Second-order bounds on the dipole moment μ_z of SiP⁻

SiP⁻ has a bond of 2.01 Å, with z pointing from Si to P. Ĥ is the Coulomb Hamiltonian of 10 electrons (20 more are frozen) in 8 orbitals: 7σ² 8σ² 9σ² 3π⁴ of Hartree–Fock (RHF) in aug-cc-pVDZ, and the 3 virtual combinations closest to the STO-3G space. Its rounded integrals define a finite-basis problem, not the continuum one. Energies are in Eh, with totals counted from E(RHF) = −629.673 Eh. The Fock levels are 7σ −0.580 (66% on P), 8σ −0.302 (56% on Si), 9σ −0.130 (55% on Si), 3π −0.106 (65% on P), 4π 0.377 (65% on Si) and 10σ 0.685 (55% on Si). Percentages are uncertified weights of orbitals on atoms and, below, of vectors in excitations i → a of the RHF determinant (only the largest are listed).

ψ is the lowest of 328 ¹A₁ states (in C₂v), and A is the dipole moment μ_z, Σqz over all charges q, about the centre of nuclear charge (in D). Operators are projected on these states. Enclose ⟨A⟩ in ψ with a width quadratic in the error of the trial states φ: Ritz vectors in the Hartree–Fock determinant's Krylov spaces. A sharp floor under the second level may be used. Bounds are rounded outwards. Widths are taken from the printed bounds; other table entries, intermediate steps and diagnostics use unrounded values.

As exceptions, shares of the width and ratios quoted in the text come from the printed numbers. The bound s on the sine of φ's angle to ψ is rounded up.

The one-electron matrix of A has the rounded eigenvalues −7.83, −4.02 (×2), −2.2, 2.46, 4.37 (×2), 8.69, and the frozen electrons add 3.33. Filling the unrounded ones from either end with 5 pairs gives A₋ = −28 ≤ A ≤ A₊ = 38.7. The second ¹A₁ level (95% 3π → 4π), rounded down, is β = 0.171. A verified Cholesky factorization of Ĥ − β plus a rank-one term proves that only ψ lies below it (this step needs the whole matrix, and is not timed below). Let E and a be the means in φ, r = (Ĥ − E)φ, σ = ‖r‖ and f = (A − a)φ. By Temple and Eckart, the sine of φ's angle to ψ is at most s = σ/√(σ² + (β − E)²).

For x ⊥ φ, subtracting [Ĥ, |x⟩⟨φ| − |φ⟩⟨x|] from A leaves ⟨A⟩ unchanged since ψ is an eigenstate (the hypervirial theorem). In φ, the mean becomes a′ = a − 2⟨r, x⟩ and the spread ρ = ‖f − Kx‖, where K is Ĥ − E projected off φ. Splitting ψ along and across φ then puts ⟨A⟩ between a′ ∓ 2sρ + s²(A∓ − a′ ∓ 2σ‖x‖), and solving Kx ≈ f removes the term linear in s.

Krylov 8 has E = −0.0651 and σ = 0.003585, so s = 0.003585/√(0.003585² + 0.2361²) ≈ 0.0152. It has a = −0.4494, ‖f‖ = 7.469 and ⟨r, f⟩ = −0.00352. On f, K has mean 0.56300 and root mean square 0.57738, so the best multiple is x = (0.56300/0.57738²) f = 1.69 f, with ρ = 7.469×√(1 − (0.56300/0.57738)²) ≈ 1.66. With x minimizing ρ among m vectors f, Kf, …:
m | ms | ρ | ‖x‖ | a′ | 2sρ | lower | upper
0 | – | 7.47 | 0 | −0.4494 | 0.227 | −0.69 | −0.21
1 | 2 | 1.66 | 12.6 | −0.4375 | 0.0503 | −0.50 | −0.37
2 | 7 | 0.896 | 13.9 | −0.4307 | 0.0272 | −0.465 | −0.394
4 | 14 | 0.252 | 14.7 | −0.4276 | 0.00766 | −0.442 | −0.410
8 | 19 | 0.00966 | 14.8 | −0.4271 | 0.000293 | −0.434 | −0.417
16 | 27 | 3.98×10⁻⁵ | 14.8 | −0.4271 | 1.21×10⁻⁶ | −0.434 | −0.418

At m = 8 the bounds are −0.4271 − 0.000293 − 0.000231×(27.57 + 0.11) and −0.4271 + 0.000293 + 0.000231×(39.13 + 0.11). The two terms in ρ are then 3.4% of the width, against 95% at m = 0. The last x is 74% 3π → 4π, 13% 9σ → 10σ and 4.1% 3π³ → 4π³, and its largest contributions to a′ − a are 0.025 (3π → 4π), −0.0047 (9σ → 10σ) and 0.0036 (3π³ → 4π³).

Diagonalization gives −0.427061, from which these errors are counted. Each row uses the first m within 15% of its best width (before clipping to A's range), and the last column divides its width by 0.498, the distance from RHF's −0.925 to the uncertified true −0.427 (A₋ or A₊ marks a bound no better than that):
φ | dimension | σ | s | error of a | of the last a′ | width at m = 0 | m used | lower | upper | relative width
RHF | 1 | 0.267 | 0.843 | −0.50 | 0.19 | 67 | 1 | A₋ | A₊ | 130
Krylov 2 | 2 | 0.111 | 0.439 | −0.36 | 0.024 | 27 | 4 | −8 | 9 | 34
Krylov 4 | 4 | 0.0312 | 0.132 | −0.20 | −0.00073 | 5.1 | 8 | −1.0 | 0.3 | 2.6
Krylov 6 | 6 | 0.0104 | 0.0443 | −0.090 | −0.00091 | 1.6 | 8 | −0.49 | −0.34 | 0.30
Krylov 8 | 8 | 0.00359 | 0.0152 | −0.022 | −5.5×10⁻⁵ | 0.48 | 8 | −0.434 | −0.417 | 0.034
Krylov 12 | 12 | 0.000288 | 0.00122 | −0.0014 | −2.8×10⁻⁷ | 0.037 | 16 | −0.427103 | −0.427003 | 0.00020

From Krylov 2 to Krylov 12, s falls 360-fold, the plain width 730-fold and the corrected one 170000-fold. The RHF value, −0.9250508, is first excluded by Krylov 6, and Krylov 12 proves that correlation in this space raises ⟨A⟩ by 0.497947 to 0.498048 D. ⟨A⟩ is negative, as Krylov 6 is the first to prove. Of the uncertified shift, 0.498, changes of occupation (chiefly 8σ −0.015, 9σ −0.018, 3π −0.093, 4π +0.109 and 10σ +0.024) supply 0.293. The other 0.205 is off-diagonal, A_pq times the density matrix, with its largest terms from 3π–4π (4×3.92×0.0260 ≈ 0.41) and 9σ–10σ (2×3.87×(−0.0196) ≈ −0.15).

Changing Si–P from 2.01 Å, with new orbitals, Krylov 12 gives:
Si–P | RHF | range | s | m | ρ | a′ | lower | upper
1.70 Å | 0.01 | [−25, 35] | 0.00071 | 16 | 9.6×10⁻⁶ | 0.288309 | 0.288296 | 0.288327
2.40 Å | −2.08 | [−31.6, 44.1] | 0.0042 | 16 | 8.5×10⁻⁵ | −1.2123 | −1.2128 | −1.2114
2.70 Å | −2.9 | [−34.5, 48.8] | 0.011 | 16 | 0.00061 | −1.6738 | −1.6777 | −1.6680
3.20 Å | −4.06 | [−42, 60] | 0.088 | 8 | 0.23 | −2.35 | −2.71 | −1.82

So ⟨A⟩ falls at each step from 1.70 Å to 3.20 Å, and it has opposite signs at 1.70 Å and 2.01 Å.